The number of promoted electrons in furazan from density matrices under an energy cap

Furazan, C₂H₂N₂O, is the planar ring O–N–CH–CH–N, numbered 1 to 5 in that order. The ring atoms lie on a circle in the yz plane, with z pointing from its centre to O1 and numbers increasing from +z towards +y, and outside bonds are radial. Its bonds, and their symmetric copies, are O1–N2 = 1.36, N2–C3 = 1.30, C3–C4 = 1.44 and C–H = 1.09 Å. Ĥ is the Coulomb Hamiltonian of 6 π electrons (30 more are frozen) in 5 orbitals: π₁² π₂² π₃² of Hartree–Fock (RHF) in cc-pVDZ, and the 2 virtual π combinations closest to the STO-3G space. Its rounded integrals define a finite-basis problem, not the continuum one. Energies are in mEh, with totals counted from E(RHF) = −260.562 Eh. The Fock levels are π₁ −695 (54% on O1), π₂ −452 (34% on O1), π₃ −431 (36% each on N2 and N5), π₄ 167 (30% each on N2 and N5) and π₅ 299 (36% each on C3 and C4). Percentages are uncertified weights of orbitals on atoms and, below, of vectors in excitations i → a of the RHF determinant (only the largest are listed).

ψ is the lowest of 28 ¹A₁ states (in C₂v), and A is the number of promoted electrons, the total occupation of the orbitals that RHF leaves empty. Operators are projected on these states. Enclose ⟨A⟩ in ψ by semidefinite programs over the 106 elements of the one- and two-electron density matrices, given the electron number N, the spin S and an upper bound U on the energy. Bounds are rounded outwards. Widths are taken from the printed bounds; other table entries, intermediate steps and diagnostics use unrounded values.

The one-electron matrix of A has the rounded eigenvalues 0 (×3), 1 (×2). Filling the unrounded ones from either end with 3 pairs gives A₋ = 0 ≤ A ≤ A₊ = 4. Every state has ⟨O†O⟩ ≥ 0 for O ~ aa (D), a†a† (Q) and a†a (G), and ⟨O†O + OO†⟩ ≥ 0 for aaa (T1) and a†aa (T2). For O ~ a†a that keep its spin and spatial symmetry, the eigenstate ψ also obeys 4 Brillouin equations ⟨[Ĥ, O]⟩ = 0 (B) and, being the lowest, stability, ⟨[O†, [Ĥ, O]]⟩ ≥ 0 (St). So ⟨A⟩ lies between the extremes of A over all density matrices that pass these tests and have ⟨Ĥ⟩ ≤ U; no gap is needed. With U = −61.84, from full CI, verified dual solutions give these intervals, whose widths are in units of 0.158, the distance from RHF's 0 to the uncertified true 0.158:
conditions | largest block | seconds | energy ≥ | ⟨A⟩ | width
D and occupations ≤ 2 | 9 | 0.20 | −1318 | [A₋, 3.88] | 25
DQ | 9 | 0.22 | −107 | [0.02, 0.98] | 6.1
DQG | 13 | 0.34 | −65.0 | [0.10, 0.25] | 0.95
DQG + B | 13 | 0.35 | −65.0 | [0.10, 0.25] | 0.95
DQG + T1 + T2 | 63 | 2.1 | −61.854 | [0.1531, 0.1625] | 0.059
DQG + T1 + T2 + B | 63 | 2.1 | −61.854 | [0.1531, 0.1625] | 0.059

B removes under 3% of the DQG width. It cannot raise the energy bound, since the relaxed set is closed under orbital rotations. T1 and T2 take the distance from that bound to U from 3.16 to 0.014, for which a square-root law predicts a width of 0.15×√(0.014/3.16) ≈ 0.010; it is 0.0094. Keeping occupations between 0 and 2, DQG + B gives [0.09, 0.27] without D, [0.06, 0.39] without Q and [0.02, 0.98] without G.

On states of this N and S, with the squares O†O sorted by O's spin, the DQG certificates read, with rounded multipliers, A − 0.10 ⪰ 0.00903(U − Ĥ) + squares, whose mean in ψ includes 42% from triplet G, 24% from singlet G and 16% from singlet Q; and 0.25 − A ⪰ 0.0141(U − Ĥ) + squares, whose mean in ψ includes 32% from singlet G, 26% from triplet G and 19% from singlet Q. DQG's extreme one-electron density matrices (uncertified) differ most in:
element | of A | at the minimum | in ψ | at the maximum
π₄ | 1 | 0.060 | 0.100 | 0.154
π₃ | 0 | 1.944 | 1.906 | 1.853
π₅ | 1 | 0.040 | 0.058 | 0.091
π₂ | 0 | 1.968 | 1.952 | 1.926
The minimum has |⟨[Ĥ, O]⟩| = 3.0 for the rotation of π₃ into π₅, and a violated doublet T2 condition, led by a†(π₃) a(π₂) a(π₄). The maximum has |⟨[Ĥ, O]⟩| = 2.0 for the rotation of π₃ into π₅, and a violated doublet T2 condition, led by a†(π₃) a(π₄) a(π₂).

Looser caps give these intervals, beside the extremes over genuine states under the same cap:
cap U | all ¹A₁ states (uncertified) | DQG | DQG + B | DQG + B + St
none | – | [A₋, A₊] | [A₋, 3.95] | [A₋, 2.74]
0 (RHF) | [0.00, 0.63] | [A₋, 0.66] | [A₋, 0.66] | [A₋, 0.66]
−59.7 (CISD) | [0.10, 0.22] | [0.08, 0.28] | [0.08, 0.28] | [0.08, 0.28]
−61.84 (full CI) | [0.1537, 0.1619] | [0.10, 0.25] | [0.10, 0.25] | [0.10, 0.25]

With no cap, B and St leave 68% of DQG's interval, and B alone 99%. Every other configuration has A ≥ 1, so the RHF determinant has a weight of at least 0.8375 in ψ.